Hydrogen in a spherical cavity with a Robin wall: local-energy bounds

In atomic units, H = −½∇² − 1/r acts in the 3D continuum region r < 2, with ∂ψ/∂r = −½ψ at r = 2. Bound E, the lowest level with ℓ = 2, from both sides. Levels are counted within that sector.

Bounds are rounded outwards (lower ones down, upper ones up). Gaps come from the printed numbers.

Put r = 2x and write the radial function as r² f(x). On 0 < x < 1,
  Hf = [−x f″ − 6f′ − 4f]/(8x).
The boundary condition is f′(1) = −3f(1). If f > 0 inside, E lies between the extremes of the local energy e = Hf/f (Barta). For e to stay finite, f needs f′(0) = −(2/3)f(0) (the cusp).

For f = a₀ + a₁x + a₂x² that means 2a₀ + 3a₁ = 0 and 3a₀ + 4a₁ + 5a₂ = 0, so f = 15 − 10x − x². Then e = (27 + 2x)/(60 − 40x − 4x²), which is least at x = 0 and greatest at x = 1, so 0.45 ≤ E ≤ 1.8125.

Degree 5 allows:
  f = 45 − 30x − 24x² + 19x³ + x⁴ − 2x⁵,
  f′ = −30 − 48x + 57x² + 4x³ − 10x⁴,
  f″ = −48 + 114x + 12x² − 40x³,
  8x·Hf = 456x − 360x² − 112x³ + 96x⁴ + 8x⁵,
  e = (57 − 45x − 14x² + 12x³ + x⁴)/(45 − 30x − 24x² + 19x³ + x⁴ − 2x⁵).
Expand both polynomials in x^j(1 − x)^(5 − j):
j | numerator | denominator | ratio
0 | 57 | 45 | 1.2667
1 | 240 | 195 | 1.2308
2 | 376 | 306 | 1.2288
3 | 270 | 217 | 1.2442
4 | 88 | 72 | 1.2222
5 | 11 | 9 | 1.2222
The denominators are positive, so f has no other zero and e is a weighted mean of the ratios. Rows 4 and 0 prove 1.2222 ≤ E ≤ 1.2667.

Degree 6 does better:
  f = 219 − 146x − 112x² + 78x³ + 25x⁴ − 24x⁵ + 4x⁶,
  f′ = −146 − 224x + 234x² + 100x³ − 120x⁴ + 24x⁵,
  f″ = −224 + 468x + 300x² − 480x³ + 120x⁴,
  8x·Hf = 2152x − 1424x² − 1212x³ + 1100x⁴ − 168x⁵ − 16x⁶,
  e = (538 − 356x − 303x² + 275x³ − 42x⁴ − 4x⁵)/(438 − 292x − 224x² + 156x³ + 50x⁴ − 48x⁵ + 8x⁶).
Expand both polynomials in x^j(1 − x)^(6 − j):
j | numerator | denominator | ratio
0 | 538 | 438 | 1.22831
1 | 2872 | 2336 | 1.22945
2 | 5987 | 4886 | 1.22534
3 | 6263 | 5100 | 1.22804
4 | 3475 | 2824 | 1.23052
5 | 973 | 792 | 1.22854
6 | 108 | 88 | 1.22727
Rows 2 and 4, rounded outwards, prove 1.22533 ≤ E ≤ 1.23053. Subdivision sharpens that to 1.22727 ≤ E ≤ 1.22881, with e least at x = 1.

The next level in the sector is Δ ≈ 4.76 higher. Polynomials fitted to flatten e about a numerical solution's energy, checked exactly, give:
degree | lower | upper | gap/Δ | seconds
4 | 1.202 | 1.254 | 0.011 | 0.007
6 | 1.22808 | 1.22856 | 1.0e-4 | 0.01
8 | 1.2283177 | 1.2283205 | 5.9e-7 | 0.01

At E ≈ 1.2283 the eigenfunction's series begins 1 − 0.667x − 0.511x² + 0.358x³ + 0.0998x⁴ − 0.0784x⁵, and f/219 begins 1 − 0.667x − 0.511x² + 0.356x³ + 0.114x⁴ − 0.110x⁵. The printed f of degree 6 has ⟨r⟩ ≈ 1.607, against 1.607 for the eigenfunction (both uncertified). Its bounds are 3.2e-4 Δ apart, while its mean energy is only 2.3e-9 Δ above E (from unrounded values).

Local-energy bounds on the lowest level at four values of ℓ:
ℓ | lower | upper
0 | −0.6232 | −0.6231
1 | 0.2387 | 0.2388
2 | 1.2283 | 1.2284
3 | 2.4764 | 2.4765
So E lies above the lowest levels of ℓ = 0 and 1, and below every level of ℓ = 3.